A donor in a prolate valley and a parabolic well

The masses along x, y and z are 1, 1 and 2. In effective atomic units H = ½p_x² + ½p_y² + 0.25p_z² + 0.25z² − 1/r. Enclose E, the lowest level with L_z = m = 1 and even parity under z → −z, in the 3D continuum.

Bounds are rounded outwards (lower ones down, upper ones up). Gaps and percentages come from the printed numbers.

Without the attraction the spectrum starts at E₀ = 0.25, the zero-point energy of the well.

Lowering every inverse mass to 0.5 and dropping the harmonic term leaves a Coulomb level with n = 2, so E ≥ −1/(2·0.5·2²) ≥ −0.2500. The kinetic energy contains 0.25(p_x² + p_y² + p_z²) and 0.25(p_x² + p_y²). Each can take part of the charge, as a Coulomb problem in 3 and 2 dimensions with n ≥ 2 and 3/2. Shares in the ratio 2 : 1.125 give E ≥ −1/6.25 ≥ −0.1600. From above, the trial function r e^(−λr) with nℓ = 2p has ⟨H⟩ = 0.45λ² − 0.5λ + 0.375/λ², and λ = 1.1 gives E ≤ 0.3045.

To prove E ≥ ε, show that H − ε has no negative eigenvalue. For a share t of the kinetic energy, write H − ε = [t(p² + λ²)/2 − 1/r] + W. The bracket is diagonal in the Sturmians, which are Coulomb functions with the common exponent λ and ⟨1/r⟩ = 1. Its entries are tλn − 1, with n = radial nodes + ℓ + 1, so only the first few are negative. W is a sum of squares ‖Xψ‖². Projecting each Xψ on a few Sturmians can only lower it, and leaves a finite matrix (Bazley–Fox).

Take t = 0.5, λ = 0.68 and ε = −0.1157, so that W = 0.25(p_x² + p_y²) + 0.25z² + 0.0001. Drop the last term, which is positive. Let c₁ to c₈ be ψ's coefficients on (nℓ) = 2p, 3p, 4p, 4f, 5p, 5f, 6p, 6f. The bracket is nonnegative on all others, and on these it gives
  −0.32c₁² + 0.02c₂² + 0.36c₃² + 0.36c₄² + 0.7c₅² + 0.7c₆² + 1.04c₇² + 1.04c₈².
Projected on n ≤ 4, the term in p_x² + p_y² adds
  0.2644(c₁ + (3/7)c₂ − (2√10/35)c₃ + 0.3794c₄ − (3√5/70)c₅ + (6√30/245)c₆)²
  + 0.2914(c₂ + (√10/10)c₃ − (√15/210)c₄ − (√5/10)c₅ + (2√30/35)c₆)²
  + 0.2040(c₃ − (√6/42)c₄ + (√2/2)c₅ − (2√3/21)c₆)²
  + 0.09714(c₄ + (√2/4)c₆)²
  + 0.08500(c₅)²
  + 0.08500(c₆)².
The term in z² adds
  2.385(c₁ − (3/2)c₂ + (3√10/10)c₃ + (8√15/15)c₄ − (√5/10)c₅ − (2√30/15)c₆)²
  + 4.174(c₂ − (3√10/5)c₃ − 1.180c₄ + (3√5/5)c₅ + 2.295c₆ − (2√35/35)c₇ − (8√15/35)c₈)².
The sum has the diagonal 2.33, 9.90, 17.8, 16.5, 8.54, 24.1, 1.52, 4.31. Eliminating c₈ down to c₁ gives the pivots 4.31, 1.16, 6.88, 1.23, 6.67, 0.940, 0.593, 0.013. With no negative pivots, E ≥ −0.1157.

Now every square is projected on n ≤ N + 1 and ℓ ≤ max ℓ + 1. The upper bound is Rayleigh–Ritz's on n ≤ N, with its own λ, and both are checked in interval arithmetic.
N | max ℓ | functions | λ | t | lower | upper | gap/binding | seconds, given λ
2 | 1 | 1 | 1.3 | 0.2 | −0.022 | 0.31 | 1.7 | 0.02
3 | 2 | 2 | 1.5 | 0.15 | −0.009 | 0.28 | 1.5 | 0.02
4 | 3 | 4 | 1.4 | 0.15 | 0.027 | 0.127 | 0.51 | 0.02
6 | 5 | 9 | 1.4 | 0.13 | 0.0451 | 0.085 | 0.20 | 0.02
8 | 7 | 16 | 1.4 | 0.13 | 0.0508 | 0.068 | 0.088 | 0.03
11 | 10 | 30 | 2 | 0.078 | 0.0535 | 0.0594 | 0.030 | 0.03
15 | 14 | 56 | 2 | 0.078 | 0.05445 | 0.05555 | 0.0056 | 0.03
21 | 18 | 108 | 2.5 | 0.053 | 0.054582 | 0.05480 | 0.0011 | 0.04
29 | 22 | 198 | 3 | 0.039 | 0.0546010 | 0.054644 | 2.2e-4 | 0.09
41 | 28 | 378 | 4 | 0.022 | 0.05460415 | 0.0546083 | 2.1e-5 | 0.2
56 | 36 | 684 | 4 | 0.022 | 0.05460439 | 0.05460461 | 1.1e-6 | 0.7
The binding energy obeys 0.19539539 ≤ E₀ − E ≤ 0.19539561, and relative gaps use its lower end. The earlier lower bounds fall short of the best upper one by 156% (heaviest mass), 110% (split charge) and 87% (the worked projection).

At N = 29 and ε = 0.0546010, W = 0.4805(p_x² + p_y²) + 0.2305|p_z − iz|² + 0.0195z² + 0.000399. Without the term in p_x² + p_y², the bound is −1.6; without |p_z − iz|², the bound is 0.0495; without z², the bound is 0.0452.

Keeping only the lowest angular momenta, at N = 29 and the same λ, with t searched afresh:
max ℓ | its weight in ψ at N = 56 (uncertified) | lower | upper
1 | 0.7273 | −0.031 | 0.27
3 | 0.1887 | 0.041 | 0.124
5 | 0.0565 | 0.0504 | 0.082
7 | 0.0180 | 0.0530 | 0.066
9 | 0.0061 | 0.05398 | 0.0594

The best Ritz function's moments (uncertified), with the first trial's in brackets, are ⟨1/r⟩ ≈ 0.363 (0.550), ⟨x² + y²⟩ ≈ 14.3 (4.96), ⟨z²⟩ ≈ 0.472 (1.24), ⟨p_x² + p_y²⟩ ≈ 0.333 (0.968) and ⟨p_z²⟩ ≈ 0.532 (0.242).

Other levels, bounded the same way:
sector | level | lower | upper | level − E ≥ | ≤
m = 0, even in z | 1 | −0.53703 | −0.53701 | −0.59164 | −0.59161
m = 2, even in z | 1 | 0.17168 | 0.17267 | 0.11707 | 0.11807

Varying the coefficient of z²:
coefficient of z² | E₀ | binding at least | at most
0.04 | 0.1 | 0.18126 | 0.18127
0.16 | 0.2 | 0.19217 | 0.19218
0.25 | 0.25 | 0.19539 | 0.19540
0.64 | 0.4 | 0.20148 | 0.20154